Ground-state phase diagram of the Ising model on the 1/5-depleted square lattice

The infinite 1/5-depleted square lattice consists of the integer points (x, y) with x + 2y not divisible by 5, with metric R² = x² + y². Each site has a spin σ = ±1, and H = Σ J σᵢσⱼ + Σ Y σᵢσⱼσₖσₗ, counting each pair once, with couplings labelled by symmetry class. Y acts on every image of the 4-site cluster (1,0), (0,1), (1,1), (2,1) (1 per site).

class | R² | example | pairs per site
1 | 1 | (1,0) to (2,0) | 1
1′ | 1 | (0,1) to (1,1) | 1/2
2 | 2 | (1,0) to (0,1), ends share no class-1 neighbours | 1

Bound the ground-state energy per site, E₀, for all real J₁, J₁′, J₂ and Y.

With spatial averages C = ⟨σᵢσⱼ⟩ and U = ⟨σᵢσⱼσₖσₗ⟩, the energy per site is E = J₁C₁ + (1/2)J₁′C₁′ + J₂C₂ + YU. An inequality that holds in every state of a small cluster can be averaged over all the cluster's symmetry images. That makes it a linear constraint on these moments in any configuration, periodic or not. Below, a, b, c, … are the values on a cluster's sites, in order, and brackets give the classes of their pairs.

On the right triangle a (1,0), b (0,1), c (1,1) [ac in class 1; bc in 1′; ab in 2], ⟨(a+b−c)²⟩ = 3 − 2C₁ − 2C₁′ + 2C₂ ≥ 1, as the sum is odd, so L₁ = 1 − C₁ − C₁′ + C₂ ≥ 0.
On the sites of L₁, (b+c−a)² ≥ 1 gives L₂ = 1 − C₁ + C₁′ − C₂ ≥ 0.
On the sites of L₁, (a−b+c)² ≥ 1 gives L₃ = 1 + C₁ − C₁′ − C₂ ≥ 0.
On the sites of L₁, (a+b+c)² ≥ 1 gives L₄ = 1 + C₁ + C₁′ + C₂ ≥ 0.
On the 4-site cluster a (1,0), b (0,1), c (1,1), d (2,1), add these lines, whose means follow the arrows:
  −cd → −C₁
  −ab → −C₂
  abcd → U
Over 2⁴ states the least sum is −1, so L₅ = 1 − C₁ − C₂ + U ≥ 0.
On the sites of L₅, add:
  −cd → −C₁
  ab → C₂
  −abcd → −U
Over 2⁴ states the least sum is −1, so L₆ = 1 − C₁ + C₂ − U ≥ 0.
On the sites of L₅, add:
  cd → C₁
  −ab → −C₂
  −abcd → −U
Over 2⁴ states the least sum is −1, so L₇ = 1 + C₁ − C₂ − U ≥ 0.
On the sites of L₅, add:
  cd → C₁
  ab → C₂
  abcd → U
Over 2⁴ states the least sum is −1, so L₈ = 1 + C₁ + C₂ + U ≥ 0.

These enclose a polytope with 6 vertices. As E is linear, its least value at a vertex bounds E₀ from below.

vertex | k with Lₖ = 0 | C₁ | C₁′ | C₂ | U | E
I | 1, 2, 3, 5, 6, 7 | 1 | 1 | 1 | 1 | (2J₁ + J₁′ + 2J₂ + 2Y)/2
II | 2, 4, 6, 7 | 0 | −1 | 0 | 1 | (2Y − J₁′)/2
III | 1, 3, 4, 6, 7, 8 | −1 | 1 | −1 | 1 | (J₁′ + 2Y − 2J₁ − 2J₂)/2
IV | 1, 2, 4, 5, 6, 8 | 1 | −1 | −1 | −1 | (2J₁ − J₁′ − 2J₂ − 2Y)/2
V | 1, 3, 5, 8 | 0 | 1 | 0 | −1 | (J₁′ − 2Y)/2
VI | 2, 3, 4, 5, 7, 8 | −1 | −1 | 1 | −1 | (2J₂ − 2J₁ − J₁′ − 2Y)/2

Periodic structures realize these:
I: σ = +1 everywhere.
II: σ = −1 only where 2x − y ≡ 1, 3 mod 5 (4-site cell).
III: σ = −1 only where 2x − y ≡ 1, 4 mod 5 (4-site cell).
IV: σ = −1 only where 3x + y ≡ 1, 2, 8, 9 mod 10 (8-site cell).
V: σ = −1 only where 3x + y ≡ 1, 2, 3, 4 mod 10 (8-site cell).
VI: σ = −1 only where x + y ≡ 0 mod 2 (8-site cell).

As all 6 are realized, the bound is always exact. A realized vertex is a ground state wherever no adjacent vertex (in brackets) is lower, for example:
IV: J₁′ + 2J₂ + 2Y ≥ 0 (I), J₂ + 2Y ≥ J₁ (II), J₁′ + 2Y ≥ 2J₁ (III), J₁′ + J₂ ≥ J₁ (V), J₂ ≥ J₁ (VI).
V: J₁ + J₂ + 2Y ≥ 0 (I), 2Y ≥ J₁ + J₂ (III), J₁ ≥ J₁′ + J₂ (IV), J₂ ≥ J₁ + J₁′ (VI).
VI: 2J₁ + J₁′ + 2Y ≥ 0 (I), J₁ + 2Y ≥ J₂ (II), J₁′ + 2Y ≥ 2J₂ (III), J₁ ≥ J₂ (IV), J₁ + J₁′ ≥ J₂ (V).

The last table starts from the box in which each moment has its own range, and admits the Lₖ by cluster size. It counts the region's vertices and those that a structure realizes. The searches whose results were kept took 0.3 s.

inequalities | vertices | realized | relative volume
none | 16 | 4 | 6.00
up to 3 sites | 8 | 4 | 2.00
up to 4 sites | 6 | 6 | 1.00